Three-index inequalities that P, Q and G leave violated

Example 1: NaP at 4.05 Å (triplet), in 6-31G

NaP, with its nuclei 4.05 Å apart along z. We keep 6 electrons in 16 localized ROHF/6-31G orbitals of the triplet, and freeze 20 core electrons. Filled in Hartree–Fock: 1 = σ(Na–P), 2 = s(P). Half filled: 3 = px(P), 4 = py(P). Empty: 5 = sp(Na), 6 = px(Na), 7 = py(Na), 8 = σ*(Na–P). Outer (empty, and beyond the valence shells): 9–12 = s, px, py, pz on Na; 13–16 = s, px, py, pz on P.

H is the Hamiltonian in these orbitals, defined by its integrals rounded to doubles, and E₀ is its lowest triplet energy, in this finite basis and not the continuum. Energies are in millihartree, measured from the Hartree–Fock energy, rounded to −502.48584 hartree. Hartree–Fock means the solution that our iterations reach, which need not be the lowest. Bounds are proved, rounding errors included, and other numbers are only computed. The bounds are rounded outwards, and the windows between them come from the printed numbers. A solve can stop short of its optimum, usually by under 0.1 millihartree, so two solves of the same program can differ slightly.

A lower bound L comes from a semidefinite program that writes H − L as a sum of squares, plus terms that vanish at this electron number and spin. The P, Q and G conditions supply the squares O†O in which O is a sum of terms a_p a_q (P), of terms a†_p a†_q (Q), or of terms a†_p a_q and a constant (G). The T2′ condition supplies (C + u)†(C + u) + (C + v)(C + v)†, whose three-body parts cancel. Here C is a sum of cubic terms a†_p a_q a_r, and u and v are sums of single annihilators. The T1 condition supplies C†C + CC† with C a sum of terms a_p a_q a_r. We take the state with S_z = S, and call cubic terms doublet or quartet as they change S_z by ½ or 3/2. The quartet part of T2′ has no u or v, so it is plain T2. The dual program minimizes the energy over one- and two-electron density matrices that give the vanishing terms a zero mean and no allowed square a negative one. No real state need have these relaxed density matrices. A square's mean is a quadratic form in its coefficients, so each condition says that this form's matrix has no negative eigenvalue. To write it, we normal-order the terms with respect to Hartree–Fock, and count distinct products of spin-orbital operators as orthonormal.

An upper bound comes from a trial state, for which we try two or more choices of orbitals and starting point, suggested by a rough solve with the whole T2′ doublet, and keep the most promising. Apart from the bound, we compute the state's second-order perturbation correction, from a random sample of its terms if there are too many to sum.

A selected-CI trial state of about 18,000 determinants in natural orbitals gives E₀ ≤ −66.55, and second-order perturbation theory would lower its energy by less than 0.01. P, Q and G give E₀ ≥ −72.94, so the window between the bounds is 6.39 wide.

We show by hand that no state has the relaxed density matrices of P, Q and G. Any C that is cubic in creators and annihilators has {C†, C} = C†C + CC† ≥ 0, and this anticommutator is at most a two-electron operator. To find short C that violate it, we take the terms that weigh most in the lowest eigenvectors of the T1 and T2 matrices, up to 900 for each spin and symmetry, and run a beam search over sums of up to four of them. Here are a few, picked for both violation and variety, with their coefficients rounded to integers. Spin orbitals are written as an orbital's number and a spin, n is a†a, and means are in thousandths. Everything is real, so ⟨{B†, A}⟩ = ⟨{A†, B}⟩.

Inequality 1 is of type T2, on 2 = s(P), 3 = px(P), 4 = py(P), 13 = outer s(P), 14 = outer px(P) and 15 = outer py(P).
Let A = a†13↓ a14↑ a3↑, B = a†13↓ a15↑ a4↑ and D = a†3↓ a14↑ a2↑.
{A†, A} = n13↓ + n3↑ n14↑ − n3↑ n13↓ − n13↓ n14↑
{B†, B} = n13↓ + n4↑ n15↑ − n4↑ n13↓ − n13↓ n15↑
{D†, D} = n3↓ + n2↑ n14↑ − n2↑ n3↓ − n3↓ n14↑
{A†, B} = a†3↑ a†14↑ a15↑ a4↑
{A†, D} = −a†3↑ a†3↓ a13↓ a2↑
{B†, D} = 0
operator | trial state | relaxed
n13↓ | 3.89 | 4.99
n3↑ n14↑ | 1.04 | 0.23
n3↑ n13↓ | 2.81 | 3.48
n13↓ n14↑ | 0.89 | 1.62
a†3↑ a†14↑ a15↑ a4↑ | 0.05 | 0.23
a†3↑ a†3↓ a13↓ a2↑ | 0.83 | 0.81
n4↑ n15↑ | 1.04 | 0.23
n4↑ n13↓ | 2.81 | 3.48
n13↓ n15↑ | 0.89 | 1.62
n3↓ | 55.36 | 56.92
n2↑ n14↑ | 3.98 | 3.74
n2↑ n3↓ | 54.23 | 53.48
n3↓ n14↑ | 0.78 | 2.67
At the relaxed density matrices:
⟨{A†, A}⟩ = 4.99 + 0.23 − 3.48 − 1.62 = 0.12
⟨{B†, B}⟩ = 4.99 + 0.23 − 3.48 − 1.62 = 0.12
⟨{D†, D}⟩ = 56.92 + 3.74 − 53.48 − 2.67 = 4.51
⟨{A†, B}⟩ = 0.23
⟨{A†, D}⟩ = −0.81
Take C = 4A − 3B + D. Then ⟨{C†, C}⟩ = 16·0.12 + 9·0.12 + 4.51 − 24·0.23 − 8·0.81 = −4.49.
That is negative, where the trial state gives 27.24. Imposing T2′ on these triples of orbitals, with every choice of spins and any u and v, raises the lower bound by less than 0.01.

Inequality 2 is of type T1, on 1 = σ(Na–P), 3 = px(P), 4 = py(P), 5 = sp(Na), 7 = py(Na), 14 = outer px(P) and 15 = outer py(P).
Let A = a15↑ a4↑ a3↑, B = a7↑ a4↑ a3↑, D = a5↑ a3↑ a1↑ and F = a15↑ a14↑ a4↑.
{A†, A} = 1 − n3↑ − n4↑ − n15↑ + n3↑ n4↑ + n3↑ n15↑ + n4↑ n15↑
{B†, B} = 1 − n3↑ − n4↑ − n7↑ + n3↑ n4↑ + n3↑ n7↑ + n4↑ n7↑
{D†, D} = 1 − n1↑ − n3↑ − n5↑ + n1↑ n3↑ + n1↑ n5↑ + n3↑ n5↑
{F†, F} = 1 − n4↑ − n14↑ − n15↑ + n4↑ n14↑ + n4↑ n15↑ + n14↑ n15↑
{A†, B} = −a†15↑ a7↑ + n3↑ a†15↑ a7↑ + n4↑ a†15↑ a7↑
{A†, D} = −a†4↑ a†15↑ a5↑ a1↑
{A†, F} = a†3↑ a14↑ − n4↑ a†3↑ a14↑ − n15↑ a†3↑ a14↑
{B†, D} = −a†4↑ a†7↑ a5↑ a1↑
{B†, F} = −a†3↑ a†7↑ a15↑ a14↑
{D†, F} = 0
operator | trial state | relaxed
n3↑ | 939.83 | 939.11
n4↑ | 939.83 | 939.11
n15↑ | 5.40 | 6.84
n3↑ n4↑ | 881.05 | 879.67
n3↑ n15↑ | 4.34 | 5.13
n4↑ n15↑ | 1.04 | 0.23
a†15↑ a7↑ | 1.79 | 2.07
n3↑ a†15↑ a7↑ | 1.55 | 1.69
n4↑ a†15↑ a7↑ | 0.26 | 0.03
a†4↑ a†15↑ a5↑ a1↑ | 0.06 | 0.71
a†3↑ a14↑ | −25.62 | −22.27
n4↑ a†3↑ a14↑ | −24.27 | −20.81
n15↑ a†3↑ a14↑ | 0.38 | 0.56
n7↑ | 1.09 | 1.69
n3↑ n7↑ | 1.00 | 1.48
n4↑ n7↑ | 0.19 | 0.20
a†4↑ a†7↑ a5↑ a1↑ | 0.00 | 0.61
a†3↑ a†7↑ a15↑ a14↑ | 0.40 | 0.50
n1↑ | 877.50 | 876.40
n5↑ | 38.49 | 39.67
n1↑ n3↑ | 820.01 | 818.64
n1↑ n5↑ | 26.51 | 28.14
n3↑ n5↑ | 24.69 | 25.13
n14↑ | 5.40 | 6.84
n4↑ n14↑ | 4.34 | 5.13
n14↑ n15↑ | 0.73 | 1.27
At the relaxed density matrices:
⟨{A†, A}⟩ = 1000 − 939.11 − 939.11 − 6.84 + 879.67 + 5.13 + 0.23 = −0.03
⟨{B†, B}⟩ = 1000 − 939.11 − 939.11 − 1.69 + 879.67 + 1.48 + 0.20 = 1.44
⟨{D†, D}⟩ = 1000 − 876.40 − 939.11 − 39.67 + 818.64 + 28.14 + 25.13 = 16.73
⟨{F†, F}⟩ = 1000 − 939.11 − 6.84 − 6.84 + 5.13 + 0.23 + 1.27 = 53.84
⟨{A†, B}⟩ = −2.07 + 1.69 + 0.03 = −0.35
⟨{A†, D}⟩ = −0.71
⟨{A†, F}⟩ = −22.27 + 20.81 − 0.56 = −2.02
⟨{B†, D}⟩ = −0.61
⟨{B†, F}⟩ = −0.50
Take C = 20A + 5B + D + F. Then ⟨{C†, C}⟩ = −400·0.03 + 25·1.44 + 16.73 + 53.84 − 200·0.35 − 40·0.71 − 40·2.02 − 10·0.61 − 10·0.50 = −95.73.
That is negative, where the trial state gives 584.52. Imposing T1 on these triples of orbitals, with every choice of spins, raises the lower bound by less than 0.01.

Inequality 3 is of type T1, on 1 = σ(Na–P), 3 = px(P), 4 = py(P), 6 = px(Na), 8 = σ*(Na–P), 14 = outer px(P) and 15 = outer py(P).
Let A = a14↑ a4↑ a3↑, B = a6↑ a4↑ a3↑, D = a15↑ a14↑ a3↑ and F = a8↑ a4↑ a1↑.
{A†, A} = 1 − n3↑ − n4↑ − n14↑ + n3↑ n4↑ + n3↑ n14↑ + n4↑ n14↑
{B†, B} = 1 − n3↑ − n4↑ − n6↑ + n3↑ n4↑ + n3↑ n6↑ + n4↑ n6↑
{D†, D} = 1 − n3↑ − n14↑ − n15↑ + n3↑ n14↑ + n3↑ n15↑ + n14↑ n15↑
{F†, F} = 1 − n1↑ − n4↑ − n8↑ + n1↑ n4↑ + n1↑ n8↑ + n4↑ n8↑
{A†, B} = −a†14↑ a6↑ + n3↑ a†14↑ a6↑ + n4↑ a†14↑ a6↑
{A†, D} = a†4↑ a15↑ − n3↑ a†4↑ a15↑ − n14↑ a†4↑ a15↑
{A†, F} = a†3↑ a†14↑ a8↑ a1↑
{B†, D} = a†4↑ a†6↑ a15↑ a14↑
{B†, F} = a†3↑ a†6↑ a8↑ a1↑
{D†, F} = 0
operator | trial state | relaxed
n3↑ | 939.83 | 939.11
n4↑ | 939.83 | 939.11
n14↑ | 5.40 | 6.84
n3↑ n4↑ | 881.05 | 879.67
n3↑ n14↑ | 1.04 | 0.23
n4↑ n14↑ | 4.34 | 5.13
a†14↑ a6↑ | 1.79 | 2.07
n3↑ a†14↑ a6↑ | 0.26 | 0.03
n4↑ a†14↑ a6↑ | 1.55 | 1.69
a†4↑ a15↑ | −25.62 | −22.27
n3↑ a†4↑ a15↑ | −24.28 | −20.81
n14↑ a†4↑ a15↑ | 0.38 | 0.56
a†3↑ a†14↑ a8↑ a1↑ | −0.04 | 1.07
n6↑ | 1.09 | 1.69
n3↑ n6↑ | 0.19 | 0.20
n4↑ n6↑ | 1.00 | 1.48
a†4↑ a†6↑ a15↑ a14↑ | −0.40 | −0.50
a†3↑ a†6↑ a8↑ a1↑ | 0.06 | 1.07
n15↑ | 5.40 | 6.84
n3↑ n15↑ | 4.34 | 5.13
n14↑ n15↑ | 0.73 | 1.27
n1↑ | 877.50 | 876.40
n8↑ | 192.89 | 190.27
n1↑ n4↑ | 820.01 | 818.65
n1↑ n8↑ | 85.87 | 82.87
n4↑ n8↑ | 149.99 | 148.90
At the relaxed density matrices:
⟨{A†, A}⟩ = 1000 − 939.11 − 939.11 − 6.84 + 879.67 + 0.23 + 5.13 = −0.03
⟨{B†, B}⟩ = 1000 − 939.11 − 939.11 − 1.69 + 879.67 + 0.20 + 1.48 = 1.44
⟨{D†, D}⟩ = 1000 − 939.11 − 6.84 − 6.84 + 0.23 + 5.13 + 1.27 = 53.84
⟨{F†, F}⟩ = 1000 − 876.40 − 939.11 − 190.27 + 818.65 + 82.87 + 148.90 = 44.64
⟨{A†, B}⟩ = −2.07 + 0.03 + 1.69 = −0.35
⟨{A†, D}⟩ = −22.27 + 20.81 − 0.56 = −2.02
⟨{A†, F}⟩ = 1.07
⟨{B†, D}⟩ = −0.50
⟨{B†, F}⟩ = 1.07
Take C = 20A + 5B + D − F. Then ⟨{C†, C}⟩ = −400·0.03 + 25·1.44 + 53.84 + 44.64 − 200·0.35 − 40·2.02 − 40·1.07 − 10·0.50 − 10·1.07 = −86.82.
That is negative, where the trial state gives 618.58. Imposing T1 on these triples of orbitals, with every choice of spins, raises the lower bound by less than 0.01.

Now we try longer operators. For each condition below we find the lowest eigenvector of its whole matrix at the relaxed density matrices of P, Q and G. We rank its cubic terms by their squared coefficient times their diagonal element's height above that eigenvalue. We take the highest, with every choice of spins on the same orbitals, and impose the condition on those alone, with any u and v for T2′. The eigenvalues are those of that smaller matrix, in thousandths. A negative eigenvalue is a violation, and any above −0.05 is shown as 0.

T2 quartet:
cubic terms | lowest eigenvalue | fifth | E₀ ≥ | gain
20 | −3.1 | 0 | −72.88 | 0.06
60 | −3.7 | 0 | −72.77 | 0.17
200 | −4.1 | −1.1 | −72.36 | 0.58
3840 (all) | −4.2 | −2.3 | −70.59 | 2.35

T2′ doublet:
cubic terms | lowest eigenvalue | fifth | E₀ ≥ | gain
50 | 0 | 0 | −72.94 | 0.00
146 | −2.2 | 0 | −72.94 | 0.00
394 | −8.7 | −1.9 | −71.60 | 1.34
972 | −10.5 | −5.1 | −69.06 | 3.88
12032 (all) | −10.8 | −6.4 | −66.75 | 6.19

Example 2: OF at 2.70 Å (doublet), in 6-31G

The definitions and methods carry over from above, with every symbol now referring to this example.

OF, with its nuclei 2.70 Å apart along z. We keep 13 electrons in 16 localized ROHF/6-31G orbitals of the doublet, and freeze 4 core electrons. Filled in Hartree–Fock: 1 = s(O), 2 = px(O), 3 = σ(O–F), 4 = s(F), 5 = py(F), 6 = px(F). Half filled: 7 = py(O). Empty: 8 = σ*(O–F). Outer (empty, and beyond the valence shells): 9–12 = s, px, py, pz on O; 13–16 = s, px, py, pz on F.

H is the Hamiltonian in these orbitals, defined by its integrals rounded to doubles, and E₀ is its lowest doublet energy, in this finite basis and not the continuum. Energies are in millihartree, measured from the Hartree–Fock energy, rounded to −173.85481 hartree.

A selected-CI trial state of about 1 million determinants in atom-centred orbitals gives E₀ ≤ −431.3, and second-order perturbation theory would lower its energy by less than 0.01. P, Q and G give E₀ ≥ −482.2, so the window between the bounds is 50.9 wide.

Inequality 1 is of type T1, on 3 = σ(O–F), 8 = σ*(O–F) and 16 = outer pz(F).
Let C = a16↑ a8↑ a3↑.
{C†, C} = 1 − n3↑ − n8↑ − n16↑ + n3↑ n8↑ + n3↑ n16↑ + n8↑ n16↑
operator | trial state | relaxed
n3↑ | 594.6 | 802.9
n8↑ | 570.9 | 785.4
n16↑ | 4.5 | 8.2
n3↑ n8↑ | 174.3 | 589.7
n3↑ n16↑ | 0.7 | 1.2
n8↑ n16↑ | 1.6 | 2.4
At the relaxed density matrices:
⟨{C†, C}⟩ = 1000 − 802.9 − 785.4 − 8.2 + 589.7 + 1.2 + 2.4 = −3.2
That is negative, where the trial state gives 6.6. Imposing T1 on this triple of orbitals, with every choice of spins, raises the lower bound by less than 0.01.

Inequality 2 is of type T1, on 5 = py(F), 7 = py(O) and 11 = outer py(O).
Let A = a11↑ a7↑ a5↓ and B = a11↑ a5↑ a7↓.
{A†, A} = 1 − n7↑ − n11↑ − n5↓ + n7↑ n11↑ + n5↓ n7↑ + n5↓ n11↑
{B†, B} = 1 − n5↑ − n11↑ − n7↓ + n5↑ n11↑ + n5↑ n7↓ + n7↓ n11↑
{A†, B} = a†7↑ a†5↓ a7↓ a5↑
operator | trial state | relaxed
n7↑ | 837.7 | 891.7
n11↑ | 5.4 | 9.0
n5↓ | 993.1 | 913.4
n7↑ n11↑ | 0.4 | 0.3
n5↓ n7↑ | 832.0 | 818.0
n5↓ n11↑ | 5.3 | 2.3
a†7↑ a†5↓ a7↓ a5↑ | 0.2 | 26.3
n5↑ | 992.9 | 788.5
n7↓ | 156.6 | 440.1
n5↑ n11↑ | 5.3 | 5.9
n5↑ n7↓ | 155.6 | 282.7
n7↓ n11↑ | 0.3 | 4.5
At the relaxed density matrices:
⟨{A†, A}⟩ = 1000 − 891.7 − 9.0 − 913.4 + 0.3 + 818.0 + 2.3 = 6.5
⟨{B†, B}⟩ = 1000 − 788.5 − 9.0 − 440.1 + 5.9 + 282.7 + 4.5 = 55.5
⟨{A†, B}⟩ = 26.3
Take C = 2A − B. Then ⟨{C†, C}⟩ = 4·6.5 + 55.5 − 4·26.3 = −23.7.
That is negative, where the trial state gives 11.5. Imposing T1 on these triples of orbitals, with every choice of spins, raises the lower bound by less than 0.01.

Inequality 3 is of type T1, on 2 = px(O), 6 = px(F) and 10 = outer px(O).
Let A = a10↑ a2↑ a6↓ and B = a10↑ a6↑ a2↓.
{A†, A} = 1 − n2↑ − n10↑ − n6↓ + n2↑ n10↑ + n2↑ n6↓ + n6↓ n10↑
{B†, B} = 1 − n6↑ − n10↑ − n2↓ + n6↑ n10↑ + n2↓ n6↑ + n2↓ n10↑
{A†, B} = a†2↑ a†6↓ a2↓ a6↑
operator | trial state | relaxed
n2↑ | 987.8 | 892.7
n10↑ | 8.3 | 8.0
n6↓ | 985.6 | 913.3
n2↑ n10↑ | 1.0 | 0.3
n2↑ n6↓ | 977.3 | 818.7
n6↓ n10↑ | 8.3 | 1.6
a†2↑ a†6↓ a2↓ a6↑ | 7.6 | 26.0
n6↑ | 977.8 | 788.5
n2↓ | 969.9 | 441.8
n6↑ n10↑ | 8.2 | 5.4
n2↓ n6↑ | 963.0 | 284.1
n2↓ n10↑ | 4.5 | 3.3
At the relaxed density matrices:
⟨{A†, A}⟩ = 1000 − 892.7 − 8.0 − 913.3 + 0.3 + 818.7 + 1.6 = 6.6
⟨{B†, B}⟩ = 1000 − 788.5 − 8.0 − 441.8 + 5.4 + 284.1 + 3.3 = 54.5
⟨{A†, B}⟩ = 26.0
Take C = 2A − B. Then ⟨{C†, C}⟩ = 4·6.6 + 54.5 − 4·26.0 = −23.1.
That is negative, where the trial state gives 8.9. Imposing T1 on these triples of orbitals, with every choice of spins, raises the lower bound by less than 0.01.

Inequality 4 is of type T2, on 2 = px(O), 4 = s(F), 5 = py(F), 6 = px(F), 7 = py(O), 13 = outer s(F) and 14 = outer px(F).
Let A = a†4↓ a6↓ a2↓, B = a†13↓ a14↓ a2↓ and D = a†4↓ a7↓ a5↓.
{A†, A} = n4↓ − n2↓ n4↓ + n2↓ n6↓ − n4↓ n6↓
{B†, B} = n13↓ − n2↓ n13↓ + n2↓ n14↓ − n13↓ n14↓
{D†, D} = n4↓ − n4↓ n5↓ − n4↓ n7↓ + n5↓ n7↓
{A†, B} = a†6↓ a†13↓ a14↓ a4↓
{A†, D} = a†2↓ a†6↓ a7↓ a5↓
{B†, D} = 0
operator | trial state | relaxed
n4↓ | 995.4 | 994.0
n2↓ n4↓ | 965.4 | 439.7
n2↓ n6↓ | 959.4 | 359.6
n4↓ n6↓ | 981.3 | 909.2
a†6↓ a†13↓ a14↓ a4↓ | −3.9 | −4.7
a†2↓ a†6↓ a7↓ a5↓ | 0.0 | −4.4
n13↓ | 4.1 | 6.2
n2↓ n13↓ | 4.0 | 2.8
n2↓ n14↓ | 6.5 | 0.3
n13↓ n14↓ | 0.3 | 0.5
n4↓ n5↓ | 988.8 | 909.4
n4↓ n7↓ | 155.6 | 438.0
n5↓ n7↓ | 155.5 | 358.2
At the relaxed density matrices:
⟨{A†, A}⟩ = 994.0 − 439.7 + 359.6 − 909.2 = 4.7
⟨{B†, B}⟩ = 6.2 − 2.8 + 0.3 − 0.5 = 3.2
⟨{D†, D}⟩ = 994.0 − 909.4 − 438.0 + 358.2 = 4.8
⟨{A†, B}⟩ = −4.7
⟨{A†, D}⟩ = −4.4
Take C = 2A + 2B + D. Then ⟨{C†, C}⟩ = 4·4.7 + 4·3.2 + 4.8 − 8·4.7 − 4·4.4 = −18.8.
That is negative, where the trial state gives 32.9. Imposing T2′ on these triples of orbitals, with every choice of spins and any u and v, raises the lower bound by less than 0.01.

Inequality 5 is of type T1, on 2 = px(O), 5 = py(F), 6 = px(F), 7 = py(O), 14 = outer px(F) and 15 = outer py(F).
Let A = a14↓ a7↓ a6↓, B = a14↓ a5↓ a2↓ and D = a15↓ a6↓ a2↓.
{A†, A} = 1 − n6↓ − n7↓ − n14↓ + n6↓ n7↓ + n6↓ n14↓ + n7↓ n14↓
{B†, B} = 1 − n2↓ − n5↓ − n14↓ + n2↓ n5↓ + n2↓ n14↓ + n5↓ n14↓
{D†, D} = 1 − n2↓ − n6↓ − n15↓ + n2↓ n6↓ + n2↓ n15↓ + n6↓ n15↓
{A†, B} = a†6↓ a†7↓ a5↓ a2↓
{A†, D} = −a†7↓ a†14↓ a15↓ a2↓
{B†, D} = a†5↓ a†14↓ a15↓ a6↓
operator | trial state | relaxed
n6↓ | 985.6 | 913.3
n7↓ | 156.6 | 440.1
n14↓ | 6.6 | 7.9
n6↓ n7↓ | 151.8 | 394.6
n6↓ n14↓ | 0.5 | 0.4
n7↓ n14↓ | 1.0 | 4.2
a†6↓ a†7↓ a5↓ a2↓ | 0.1 | 41.0
a†7↓ a†14↓ a15↓ a2↓ | 0.0 | −4.0
n2↓ | 969.9 | 441.8
n5↓ | 993.1 | 913.4
n2↓ n5↓ | 963.2 | 396.4
n2↓ n14↓ | 6.5 | 0.3
n5↓ n14↓ | 5.8 | 6.3
a†5↓ a†14↓ a15↓ a6↓ | −5.2 | −6.3
n15↓ | 6.7 | 7.9
n2↓ n6↓ | 959.4 | 359.6
n2↓ n15↓ | 6.5 | 4.2
n6↓ n15↓ | 5.8 | 6.3
At the relaxed density matrices:
⟨{A†, A}⟩ = 1000 − 913.3 − 440.1 − 7.9 + 394.6 + 0.4 + 4.2 = 37.9
⟨{B†, B}⟩ = 1000 − 441.8 − 913.4 − 7.9 + 396.4 + 0.3 + 6.3 = 39.9
⟨{D†, D}⟩ = 1000 − 441.8 − 913.3 − 7.9 + 359.6 + 4.2 + 6.3 = 7.1
⟨{A†, B}⟩ = 41.0
⟨{A†, D}⟩ = 4.0
⟨{B†, D}⟩ = −6.3
Take C = A − B − D. Then ⟨{C†, C}⟩ = 37.9 + 39.9 + 7.1 − 2·41.0 − 2·4.0 − 2·6.3 = −17.7.
That is negative, where the trial state gives 9.3. Imposing T1 on these triples of orbitals, with every choice of spins, raises the lower bound by 0.04.

Inequality 6 is of type T2, on 1 = s(O), 2 = px(O), 3 = σ(O–F), 9 = outer s(O) and 10 = outer px(O).
Let A = a†1↓ a2↑ a1↑, B = a†9↓ a10↑ a1↑, D = a†3↓ a2↑ a1↑ and F = a†9↓ a2↑ a1↑.
{A†, A} = n1↓ + n1↑ n2↑ − n1↑ n1↓ − n1↓ n2↑
{B†, B} = n9↓ + n1↑ n10↑ − n1↑ n9↓ − n9↓ n10↑
{D†, D} = n3↓ + n1↑ n2↑ − n1↑ n3↓ − n2↑ n3↓
{F†, F} = n9↓ + n1↑ n2↑ − n1↑ n9↓ − n2↑ n9↓
{A†, B} = −a†2↑ a†9↓ a1↓ a10↑
{A†, D} = a†3↓ a1↓ − n1↑ a†3↓ a1↓ − n2↑ a†3↓ a1↓
{A†, F} = a†9↓ a1↓ − n1↑ a†9↓ a1↓ − n2↑ a†9↓ a1↓
{B†, D} = −a†10↑ a†3↓ a9↓ a2↑
{B†, F} = n1↑ a†10↑ a2↑ − n9↓ a†10↑ a2↑
{D†, F} = a†9↓ a3↓ − n1↑ a†9↓ a3↓ − n2↑ a†9↓ a3↓
operator | trial state | relaxed
n1↓ | 991.55 | 990.58
n1↑ n2↑ | 983.26 | 888.75
n1↑ n1↓ | 988.30 | 990.06
n1↓ n2↑ | 980.65 | 887.93
a†2↑ a†9↓ a1↓ a10↑ | 4.06 | 3.52
a†3↓ a1↓ | 22.28 | 13.07
n1↑ a†3↓ a1↓ | 22.07 | 13.00
n2↑ a†3↓ a1↓ | 22.15 | 12.42
a†9↓ a1↓ | 32.56 | 37.46
n1↑ a†9↓ a1↓ | 32.79 | 37.63
n2↑ a†9↓ a1↓ | 33.28 | 36.76
n9↓ | 5.96 | 8.44
n1↑ n10↑ | 7.66 | 4.94
n1↑ n9↓ | 4.77 | 3.58
n9↓ n10↑ | 1.24 | 2.63
a†10↑ a†3↓ a9↓ a2↑ | −0.15 | −0.15
n1↑ a†10↑ a2↑ | 25.74 | 3.15
n9↓ a†10↑ a2↑ | −1.03 | −1.74
n3↓ | 534.98 | 726.04
n1↑ n3↓ | 532.88 | 721.49
n2↑ n3↓ | 527.24 | 666.92
a†9↓ a3↓ | −8.86 | −8.32
n1↑ a†9↓ a3↓ | −8.86 | −8.30
n2↑ a†9↓ a3↓ | −8.75 | −8.52
n2↑ n9↓ | 4.65 | 5.56
At the relaxed density matrices:
⟨{A†, A}⟩ = 990.58 + 888.75 − 990.06 − 887.93 = 1.34
⟨{B†, B}⟩ = 8.44 + 4.94 − 3.58 − 2.63 = 7.17
⟨{D†, D}⟩ = 726.04 + 888.75 − 721.49 − 666.92 = 226.38
⟨{F†, F}⟩ = 8.44 + 888.75 − 3.58 − 5.56 = 888.05
⟨{A†, B}⟩ = −3.52
⟨{A†, D}⟩ = 13.07 − 13.00 − 12.42 = −12.35
⟨{A†, F}⟩ = 37.46 − 37.63 − 36.76 = −36.93
⟨{B†, D}⟩ = 0.15
⟨{B†, F}⟩ = 3.15 + 1.74 = 4.89
⟨{D†, F}⟩ = −8.32 + 8.30 + 8.52 = 8.50
Take C = 20A + 7B + D + F. Then ⟨{C†, C}⟩ = 400·1.34 + 49·7.17 + 226.38 + 888.05 − 280·3.52 − 40·12.35 − 40·36.93 + 14·0.15 + 14·4.89 + 2·8.50 = −867.48.
That is negative, where the trial state gives 1194.39. Imposing T2′ on these triples of orbitals, with every choice of spins and any u and v, raises the lower bound by 0.44.

Now we try longer operators.

T1 doublet:
cubic terms | lowest eigenvalue | fifth | E₀ ≥ | gain
32 | −6.2 | −0.3 | −482.1 | 0.1
88 | −6.8 | −2.6 | −482.0 | 0.2
340 | −7.5 | −5.3 | −481.1 | 1.1
3840 (all) | −7.7 | −6.5 | −472.4 | 9.8

T2′ doublet:
cubic terms | lowest eigenvalue | fifth | E₀ ≥ | gain
44 | −2.8 | 0 | −482.2 | 0.0
110 | −20.8 | 0 | −481.8 | 0.4
374 | −28.0 | −3.0 | −481.3 | 0.9
1048 | −30.9 | −8.3 | −477.5 | 4.7
12032 (all) | −32.0 | −16.6 | −437.6 | 44.6